One biased qubit and one mode with transverse coupling

With Pauli matrices X, Y, Z and an untruncated oscillator a, in units of a's quantum,
H = 0.25X + 0.5Z + a†a + X(a + a†).
Bound the ground energy E from below, by sums of squares and by constraints on the ground state's moments.

Bounds are rounded outwards (lower ones down, upper ones up). Gaps and percentages come from the printed numbers, unless stated otherwise.

H is real. A Ritz state with up to 12 quanta gives E ≤ −1.32510158, which is S ≈ 0.766 below the uncoupled level at −0.559. Dropping the square A†A with A = X + a leaves −1 + 0.25X + 0.5Z, so E ≥ −1.5591, a gap of 0.31 S.

Any other squares A†A may be dropped too, if what remains acts on the qubit alone. Letting A combine a, a† and qubit operators of the same symmetry gives −1.3645, closing 83% of that gap. Further terms in A, the best pair first, with the runners-up in brackets:
Za and Za†: −1.3446, 92% closed (in their place, the pair with Xa would reach about −1.3496 and that with iYa −1.3645).
Xa and Xa†: −1.3290, 98% closed (in their place, the pair with iYa would reach about −1.3290).

Pruned and rounded, such a certificate is H = R + Σ Qᵢⱼvᵢ†vⱼ, with Q positive semidefinite and given by its lower triangle:
v = (1, X, iY, a, a†, Xa, Xa†, Za, Za†),
Q = [0.067; 0.038, 0.971; 0.042, −0.27, 0.119; 0.023, 0.617, −0.162, 0.496; 0.021, 0.255, −0.066, 0.115, 0.091; 0.045, −0.291, 0.136, −0.087, −0.112, 0.233; 0.02, 0.247, −0.065, 0.112, 0.087, −0.109, 0.086; 0.076, 0.04, 0.049, 0.02, 0.026, 0.048, 0.024, 0.089; −0.005, −0.056, 0.014, −0.026, −0.02, 0.024, −0.019, −0.006, 0.005].
Expanding reproduces H's terms with oscillators, for example:
Xa: 0.045 + 0.02 + 0.617 + 0.255 + 0.049 + 0.014 = 1
a†a: 0.496 + 0.091 + 0.233 + 0.086 + 0.089 + 0.005 = 1
a: 0.023 + 0.021 − 0.291 + 0.247 = 0
iYa: −0.04 − 0.056 + 0.162 − 0.066 = 0
Za: 0.076 − 0.005 − 0.136 + 0.065 = 0
a²: 0.115 − 0.109 − 0.006 = 0
Xa²: 0.112 − 0.112 = 0
Xa†a: −2·0.087 + 2·0.087 = 0
iYa²: 0.024 − 0.024 = 0
Za²: −0.026 + 0.026 = 0
What remains is R = −1.339, so E ≥ −1.339. This short version closes 94% of the first gap.

Allowing every A that is linear in the oscillator is the same as minimizing ⟨H⟩ over moments of degree 2 with all ⟨A†A⟩ ≥ 0, and gives −1.3290. An eigenstate also has ⟨[H, O]⟩ = 0, which that optimum violates. Of the most violated cases, these four gain most, with shares from unrounded bounds:
[H, Za] = −iY − 0.5iYa − Za − 2i(Ya² + Ya†a) has the mean 0.072. Imposed alone, it closes 19% of what is left.
[H, Xa] = −1 − Xa + iYa has the mean 0.016. Imposed alone, it closes 6.0% of what is left.
[H, iYa] = −Z + Xa − iYa − 0.5Za − 2(Za² + Za†a) has the mean 0.074. Imposed alone, it closes 4.7% of what is left.
[H, Xa²] = −2a − 2Xa² + iYa² has the mean −0.040. Imposed alone, it closes 4.6% of what is left.
A ground state has ⟨O†[H, O]⟩ ≥ 0 as well, since O cannot lower its energy. One case limits the fourth moment:
O = a²: ⟨2Xa†²a + 2a†²a²⟩ ≤ 0.

In the table O runs over the products whose commutator fits the degree, and ⟨Oᵢ†[H, Oⱼ]⟩ is a positive matrix.
constraints | moments | lower bound | gap/S | time
degree 2: squares | 13 | −1.3290 | 0.0051 | 7 ms
and [H, O] | 13 | −1.32584 | 9.6e-4 | 8 ms
and O†[H, O] | 13 | −1.32584 | 9.6e-4 | 10 ms
degree 4: squares alone | 32 | −1.3290 | 0.0051 | 20 ms
and O†[H, O] for O = a² | 32 | −1.32562 | 6.8e-4 | 10 ms
and [H, O] | 32 | −1.32531 | 2.7e-4 | 10 ms
and O†[H, O] | 32 | −1.32510191 | 4.3e-7 | 40 ms
Squares of degree 4 alone gain nothing, as their quartic terms cannot cancel. The solver's residuals are bounded with the ground state's ‖aᵏψ‖ ≤ 1, which follows from taking those powers for O. Maximizing ⟨H⟩ under the last row's constraints gives E ≤ −1.325085 with no trial state.

With ⟨H⟩ held below the Ritz bound, the sixth row encloses these moments of the equal mixture of ground states:
moment | first row's optimum (uncertified) | proved
⟨X⟩ | −0.883 | [−0.922, −0.917]
⟨Z⟩ | −0.311 | [−0.300, −0.297]
⟨Xa⟩ | −0.915 | [−0.916, −0.913]
⟨a²⟩ | 0.915 | [0.913, 0.916]
⟨a†a⟩ | 0.878 | [0.881, 0.885]